Two-electron density-matrix bounds for SiNC with C–N–Si at 120°, (5e, 6o)

The model geometry is linear, with these bond lengths in Å: C–N 1.19; Si–N 1.74. From there the angle C–N–Si is set to 120°. H is the Coulomb Hamiltonian of 5 electrons in the 6 natural orbitals of a ²A″ CASSCF/def2-SVP solution, with 11 inner orbitals (10 a′, 1 a″) kept full. This finite model is defined by its integrals in double precision, and its lower bounds say nothing about the continuum.

Orbitals (Cs labels; main atomic weights; outer means beyond the valence shells):
1 (a′): in-plane π(C–N); N 2p 63%, C 2p 25%
2 (a″): π(C–N); N 2p 64%, C 2p 31%
3 (a″): Si 3pπ
4 (a″): π*(C–N); C 2p 60%, N 2p 35%
5 (a′): in-plane π*(C–N); C 2p 63%, N 2p 28%
6 (a′): partly outer

The determinant Φ with occupations |221000⟩ and unpaired spins up lies at −380.9947 hartree. E is H's lowest doublet eigenvalue, in millihartree (mEh) from there, and −E will be called the correlation energy. How closely does each positivity condition bound E, and what does it forbid?

Energy bounds are rounded outwards (lower ones down, upper ones up). The gaps and percentages that follow come from the printed numbers, and are rounded down where marked ≥.

⟨H⟩ is linear in the one- and two-electron density matrices (the moments), so its minimum under conditions that every state obeys is a lower bound, here certified in interval arithmetic. The minimizing moments are called the optimum. With annihilators a, occupations n = a†a and their total N, ⟨B†B⟩ ≥ 0 for any linear combination B of monomials aa (D), a†a† (Q) or a†a (G). For aaa (T1) or a†aa (T2), the three-electron terms cancel in ⟨B†B + BB†⟩ ≥ 0. With S_z = S = 1/2, the sum rules are ⟨X(N↑ − 3)⟩ = ⟨X(N↓ − 2)⟩ = ⟨XS₊⟩ = 0 for X = 1 or a†a. They fix 3 ↑↑, 6 ↑↓ and 1 ↓↓ electron pairs, and 3, 12 and 6 hole pairs. The 498 distinct moments fill blocks of these sizes.
operators | A′ | A″
D, Q, ΔS_z = 0 | 18 | 18
D, Q, ΔS_z = ±1 | 6 | 9
G, ΔS_z = 0 | 36 | 36
G, ΔS_z = ±1 | 18 | 18
T1, ΔS_z = ±1/2 | 45 | 45
T1, ΔS_z = ±3/2 | 10 | 10
T2, ΔS_z = ±1/2 | 153 | 153
T2, ΔS_z = ±3/2 | 45 | 45

H couples Φ by V = 217 mEh to a function with occupations |111110⟩ that lies Δ = 1298 above it, so those two alone reach about Δ/2 − √(V² + Δ²/4) = −35. Full CI (105 ²A″ functions) gives a state Ψ with the leading weights |221000⟩ 0.949, |111110⟩ 0.018, |201200⟩ 0.013, |021020⟩ 0.011, |021002⟩ 0.0021, |211100⟩ 0.0013 and occupations 1.950, 1.950, 0.998, 0.052, 0.044, 0.006. Ψ proves E ≤ −71.410 and is numerically exact, so a lower bound's gap to that is its own slack. Among cheaper upper bounds, CISD (44 functions) gives −68.3, CISDT (86 functions) gives −69.92 and CISDTQ (104 functions) gives −71.410, with excitations counted by orbital occupations.

In the ladder, Pauli caps each spin orbital at one electron. An eigenvalue is the least value of a condition's mean square over B with coefficients of norm 1, and the last column has those below −10⁻⁵ of the next two conditions, at each optimum.
conditions | E ≥ | gap | gap over −E | seconds | eigenvalues
D | −607 | 535.59 | 750% | 0.2 | Q −1.3, G −3.5
D+Pauli | −494 | 422.59 | 592% | 0.2 | Q −0.88, G −1.6
DQ | −253.1 | 181.69 | 254% | 0.2 | G −0.47, T1 −0.21
DG | −76.33 | 4.92 | 6.9% | 0.4 | Q −0.014, T1 −0.014
DQG | −75.27 | 3.86 | 5.4% | 0.4 | T1 −0.0033, T2 −0.0050
DQG+T1 | −73.377 | 1.967 | 2.8% | 0.7 | T2 −0.0019
DQG+T2 | −71.624 | 0.214 | 0.30% | 3.4 | –
DQG+T1+T2 | −71.624 | 0.214 | 0.30% | 4.0 | –

D alone lets orbital 1 [in-plane π(C–N)] hold 2.25 electrons, and Pauli closes 21% of the D gap.

The D+Pauli optimum violates Q, for example on orbital 1 [in-plane π(C–N)]. For B = a†₁↑a†₁↓, B†B = (1−n₁↑)(1−n₁↓) = 1 − n₁↑ − n₁↓ + n₁↑n₁↓ has the mean 0.015 in Ψ, but −0.327 in that optimum. In all, Q closes 57% of the D+Pauli gap. Imposing this inequality alone gives E ≥ −492, or 0.8% of the gain from Q.

The DQ optimum violates G, for example on orbitals 1 [in-plane π(C–N)], 2 [π(C–N)], 4 [π*(C–N)] and 5 [in-plane π*(C–N)]. Take B₁ = a†₄↓a₂↓, B₂ = a†₅↓a₁↓ and B₃ = a†₂↑a₄↑.
rounded mean of | Ψ | DQ
B₁†B₁ = n₂↓(1−n₄↓) = n₂↓ − n₂↓n₄↓ | 0.973 | 0.893
B₂†B₂ = n₁↓(1−n₅↓) = n₁↓ − n₁↓n₅↓ | 0.974 | 0.889
B₃†B₃ = (1−n₂↑)n₄↑ = n₄↑ − n₂↑n₄↑ | 0.023 | 0.083
B₁†B₂ = a†₂↓a₄↓a†₅↓a₁↓ = −a†₂↓a†₅↓a₄↓a₁↓ | 0.017 | 0.001
B₁†B₃ = a†₂↓a₄↓a†₂↑a₄↑ = a†₂↑a†₂↓a₄↓a₄↑ | −0.115 | −0.291
B₂†B₃ = a†₁↓a₅↓a†₂↑a₄↑ = −a†₁↓a†₂↑a₅↓a₄↑ | −0.076 | −0.291
For B = B₁ + B₂ + 3B₃, the last column gives ⟨B†B⟩ = 0.893 + 0.889 + 9×0.083 + 2×0.001 − 6×0.291 − 6×0.291 = −0.961, against 1.042 in Ψ. In all, G closes 98% of the DQ gap. Imposing this 3×3 block alone gives E ≥ −238.9, or 8.0% of the gain from G. All of G on these 4 orbitals gives E ≥ −116.9, or 77% of that gain.

The DG optimum violates Q, for example on orbitals 2 [π(C–N)] and 4 [π*(C–N)]. Take B₁ = a†₄↑a†₄↓ and B₂ = a†₂↑a†₂↓.
rounded mean of | Ψ | DG
B₁†B₁ = (1−n₄↑)(1−n₄↓) = 1 − n₄↑ − n₄↓ + n₄↑n₄↓ | 0.9636 | 0.9632
B₂†B₂ = (1−n₂↑)(1−n₂↓) = 1 − n₂↑ − n₂↓ + n₂↑n₂↓ | 0.0143 | 0.0148
B₁†B₂ = a₄↓a₄↑a†₂↑a†₂↓ = a†₂↑a†₂↓a₄↓a₄↑ | −0.1147 | −0.1264
In the last column the cross term's size exceeds the Cauchy–Schwarz limit √(0.9632×0.0148) = 0.1194. For B = B₁ + 7B₂, ⟨B†B⟩ = 0.9632 + 49×0.0148 − 14×0.1264 = −0.0812, against 0.0585 in Ψ. In all, Q closes 22% of the DG gap. Imposing this 2×2 block alone gives E ≥ −76.25, or 7.5% of the gain from Q. All of Q on these 2 orbitals gives E ≥ −76.22, or 10% of that gain.

The DQG optimum violates T1, for example on orbitals 1 [in-plane π(C–N)], 5 [in-plane π*(C–N)] and 6 [partly outer]. Take B₁ = a₆↓a₆↑a₁↑ and B₂ = a₅↓a₅↑a₁↑ (braces are anticommutators).
rounded mean of | Ψ | DQG
{B₁†, B₁} = n₁↑n₆↑n₆↓ + (1−n₁↑)(1−n₆↑)(1−n₆↓) = 1 − n₁↑ − n₆↑ − n₆↓ + n₁↑n₆↑ + n₁↑n₆↓ + n₆↑n₆↓ | 0.0216 | 0.0203
{B₂†, B₂} = n₁↑n₅↑n₅↓ + (1−n₁↑)(1−n₅↑)(1−n₅↓) | 0.0033 | 0.0002
{B₁†, B₂} = [n₁↑ + (1−n₁↑)]a†₆↑a†₆↓a₅↓a₅↑ = a†₆↑a†₆↓a₅↓a₅↑ | 0.0050 | 0.0065
In the last column the cross term's size exceeds the Cauchy–Schwarz limit √(0.0203×0.0002) = 0.0020. For B = B₁ − 3B₂, ⟨B†B + BB†⟩ = 0.0203 + 9×0.0002 − 6×0.0065 = −0.0169, against 0.0213 in Ψ. In all, T1 closes 49% of the DQG gap. Imposing this 2×2 block alone gives E ≥ −75.20, or 3.7% of the gain from T1. All of T1 on these 3 orbitals gives E ≥ −75.09, or 9.5% of that gain.

The DQG optimum violates T2, for example on orbitals 1 [in-plane π(C–N)], 2 [π(C–N)], 4 [π*(C–N)] and 5 [in-plane π*(C–N)]. Take B₁ = a†₅↑a₄↓a₁↓ and B₂ = a†₁↑a₂↓a₁↓.
rounded mean of | Ψ | DQG
{B₁†, B₁} = n₁↓n₄↓(1−n₅↑) + (1−n₁↓)(1−n₄↓)n₅↑ = n₅↑ + n₁↓n₄↓ − n₁↓n₅↑ − n₄↓n₅↑ | 0.0260 | 0.0290
{B₂†, B₂} = (1−n₁↑)n₁↓n₂↓ + n₁↑(1−n₁↓)(1−n₂↓) | 0.0065 | 0.0045
{B₁†, B₂} = [n₁↓ + (1−n₁↓)]a†₁↑a†₄↓a₅↑a₂↓ = a†₁↑a†₄↓a₅↑a₂↓ | −0.0124 | −0.0135
In the last column the cross term's size exceeds the Cauchy–Schwarz limit √(0.0290×0.0045) = 0.0114. For B = B₁ + 2B₂, ⟨B†B + BB†⟩ = 0.0290 + 4×0.0045 − 4×0.0135 = −0.0070, against 0.0024 in Ψ. In all, T2 closes 94% of the DQG gap. Imposing this 2×2 block alone gives E ≥ −75.22, or 1.4% of the gain from T2. All of T2 on these 4 orbitals gives E ≥ −74.59, or 19% of that gain.

The DQG+T1 optimum violates T2, for example on orbitals 1 [in-plane π(C–N)], 4 [π*(C–N)] and 5 [in-plane π*(C–N)]. Take B₁ = a†₄↓a₅↑a₄↑ and B₂ = a†₁↓a₅↑a₁↑.
rounded mean of | Ψ | DQG+T1
{B₁†, B₁} = n₄↑(1−n₄↓)n₅↑ + (1−n₄↑)n₄↓(1−n₅↑) = n₄↓ − n₄↑n₄↓ + n₄↑n₅↑ − n₄↓n₅↑ | 0.0063 | 0.0065
{B₂†, B₂} = n₁↑(1−n₁↓)n₅↑ + (1−n₁↑)n₁↓(1−n₅↑) | 0.0016 | 0.0008
{B₁†, B₂} = [n₅↑ + (1−n₅↑)]a†₁↓a†₄↑a₄↓a₁↑ = a†₁↓a†₄↑a₄↓a₁↑ | 0.0024 | 0.0030
In the last column the cross term's size exceeds the Cauchy–Schwarz limit √(0.0065×0.0008) = 0.0023. For B = B₁ − 2B₂, ⟨B†B + BB†⟩ = 0.0065 + 4×0.0008 − 4×0.0030 = −0.0023, against 0.0031 in Ψ. In all, T2 closes 89% of the DQG+T1 gap. Imposing this 2×2 block alone gives E ≥ −73.362, or 0.9% of the gain from T2. All of T2 on these 3 orbitals gives E ≥ −73.346, or 1.8% of that gain.

The optima's moments, here and above, are uncertified. In this selection, n with no arrow counts both spins, and S is an orbital's spin.
rounded mean of | Ψ | DQG+T1+T2 | DQG+T1 | DQG | DQ
n₁ | 1.950 | 1.950 | 1.948 | 1.947 | 1.795
n₂ | 1.950 | 1.949 | 1.945 | 1.943 | 1.809
n₃ | 0.998 | 0.998 | 0.997 | 0.996 | 0.967
n₄ | 0.052 | 0.053 | 0.056 | 0.056 | 0.199
n₅ | 0.044 | 0.044 | 0.047 | 0.049 | 0.201
n₆ | 0.006 | 0.006 | 0.007 | 0.009 | 0.029
a†₄↑a†₄↓a₂↓a₂↑ | −0.115 | −0.115 | −0.118 | −0.120 | −0.291
a†₅↑a†₅↓a₁↓a₁↑ | −0.106 | −0.107 | −0.110 | −0.112 | −0.270
a†₆↑a†₆↓a₁↓a₁↑ | −0.045 | −0.046 | −0.049 | −0.057 | −0.106
S₁·S₅ | −0.013 | −0.012 | −0.014 | −0.013 | 0.000
S₂·S₄ | −0.012 | −0.011 | −0.013 | −0.012 | 0.003

So −71.624 ≤ E ≤ −71.410. CISD provably holds at least 68.3/75.27 ≥ 90.7% of the correlation energy by DQG, and 68.3/71.624 ≥ 95.3% by DQG+T1+T2.